Consistent marginals for a spin-½ chain of period two with YIY, XX, XZ and YY terms

Each cell n ∈ ℤ has two spins ½, with Pauli matrices (Xₙ, Yₙ, Zₙ) and (X′ₙ, Y′ₙ, Z′ₙ), and

H = Σₙ [−Y′ₙY′ₙ₊₁ + 0.25 X′ₙXₙ₊₁ − 0.5 X′ₙZₙ₊₁ + 0.75 YₙY′ₙ].

Bound the ground-state energy per cell, e, by requiring a cluster's density matrix to look translation invariant.

Gaps and percentages come from the printed, rounded numbers, unless stated otherwise.

On the consecutive sites 1, 1′, 2, 2′, 3, 3′ (written 1…3′), sharing each term equally among its copies gives

K = −(1/2) (Y′₁Y′₂ + Y′₂Y′₃) + (1/8) (X′₁X₂ + X′₂X₃) − (1/4) (X′₁Z₂ + X′₂Z₃) + (1/4) (Y₁Y′₁ + Y₂Y′₂ + Y₃Y′₃),

whose translates add up to H. The lowest of the 64 levels of K is −1.81532. The lowest is a root of 128λ⁴ − 344λ² + 144λ + 5. So e ≥ −1.8154 (bounds are verified and rounded outwards). Averaged over translations, the true state has the same reduced density matrix (marginal) on sites 1…2′ and on 2…3′, and minimizing ⟨K⟩ under that condition raises the bound to −1.8018. To see what matters, each row below requires one more operator to have the same mean on all its copies in the cluster. Each was picked for its gain and simplicity, from up to 13 tried at that step.

operator | copies' means in the previous optimal density matrix | e ≥ | part of the full gain so far
Y′ₙY′ₙ₊₁ | 0.945, 0.981 | −1.8038 | 85%
YₙY′ₙ | −0.977, −0.964, −0.977 | −1.8018 | 100%

The multipliers of these conditions add terms that cancel between translates. Rounded, they give the certificate

K′ = −0.875 Y′₁Y′₂ − 0.125 Y′₂Y′₃ + 0.125 X′₁X₂ + 0.125 X′₂X₃ − 0.25 X′₁Z₂ − 0.25 X′₂Z₃ + 0.125 Y₁Y′₁ + 0.625 Y₂Y′₂.

The lowest of the 64 levels of K′ is −1.8018. The lowest is a root of 8λ³ + 12λ² − 21λ − 30. So e ≥ −1.8018.

On sites 1…4, equal shares give −1.80243, and equal marginals on 1…3 and on 2…4 give −1.79631.

operator | copies' means in the previous optimal density matrix | e ≥ | part of the full gain so far | lost if only this row is dropped (from unrounded values)
YₙYₙ₊₂ | 0.99, 0.00 | −1.79711 | 87% | 38%
X′ₙZₙ₊₁ | 0.147, 0.141, 0.182 | −1.79653 | 96% | 10%
X′ₙXₙ₊₁ | −0.073, −0.069, −0.093 | −1.79635 | 99% | 3%

Rounded, the multipliers of these conditions give

K″ = −0.5 Y′₁Y′₂ − 0.5 Y′₂Y′₃ + 0.08 X′₁X₂ + 0.11 X′₂X₃ + 0.06 X′₃X₄ − 0.18 X′₁Z₂ − 0.18 X′₂Z₃ − 0.14 X′₃Z₄ + 0.24 Y₁Y′₁ + 0.27 Y₂Y′₂ + 0.24 Y₃Y′₃ + 0.2 Y₁Y₃ − 0.2 Y₂Y₄.

The lowest of the 128 levels of K″ is −1.79658. So e ≥ −1.79658. The last row's −1.79635 uses the multipliers before rounding, and the full −1.79631 uses all the conditions, in separate certificates.

Matrix-product states of bond dimension χ give e ≤ −1.74999 (χ = 2) and −1.7949 (χ = 4 to 32). The best product state found has −1.7500, so the correlation energy is about 0.0449. The table's three lower bounds impose no condition, equal means for the terms of H, and equal marginals. The gap from the third to −1.7949 is given relative to the correlation energy.

best cluster tried of each length | states | no condition | terms of H | marginals | gap | time
1′, 2, 2′ | 8 | −1.838 | −1.838 | −1.838 | 96% | 0.4 s
1…2′ | 16 | −1.838 | −1.838 | −1.838 | 96% | 0.02 s
1…3 | 32 | −1.8032 | −1.8018 | −1.8018 | 15% | 0.03 s
1…3′ | 64 | −1.8154 | −1.8018 | −1.8018 | 15% | 0.06 s
1…4 | 128 | −1.80243 | −1.79631 | −1.79631 | 3.1% | 0.3 s
1…4′ | 256 | −1.809 | −1.79631 | −1.79631 | 3.1% | 4 s

Hence −1.79631 ≤ e ≤ −1.7949. The lower bound comes from the marginals on sites 1…4, by a separate certificate that is not printed. On sites 1…4′, operators outside H add nothing to the digits of −1.79631.

uncertified mean | optimum on 6 spins | on 8 | trial state
Y′ₙY′ₙ₊₁ | 0.967 | 0.972 | 0.974
X′ₙXₙ₊₁ | −0.088 | −0.077 | −0.072
X′ₙZₙ₊₁ | 0.176 | 0.153 | 0.145
YₙY′ₙ | −0.967 | −0.972 | −0.974

The optimum has entropy 1.00 bits on sites 1…3′ but 1.12 on 1…2′, a drop that no translation-invariant state can have. On 1…4′ the drop is 0.11 bits.

With coefficient g on O = YₙY′ₙ, equal marginals within sites 1…4 and freshly optimized trial states with χ ≤ 16 give:

g | e ≥ | e ≤ | product state | gap | ⟨O⟩ at the optimum | in the trial state
0.375 | −1.4352 | −1.4324 | −1.3750 | 4.9% | −0.952 | −0.957
0.75 | −1.79631 | −1.7949 | −1.7500 | 3.1% | −0.972 | −0.974
1.125 | −2.16271 | −2.16192 | −2.12500 | 2.1% | −0.981 | −0.982
1.5 | −2.53183 | −2.53134 | −2.50000 | 1.6% | −0.987 | −0.987
2.25 | −3.27431 | −3.27408 | −3.25000 | 0.96% | −0.992 | −0.993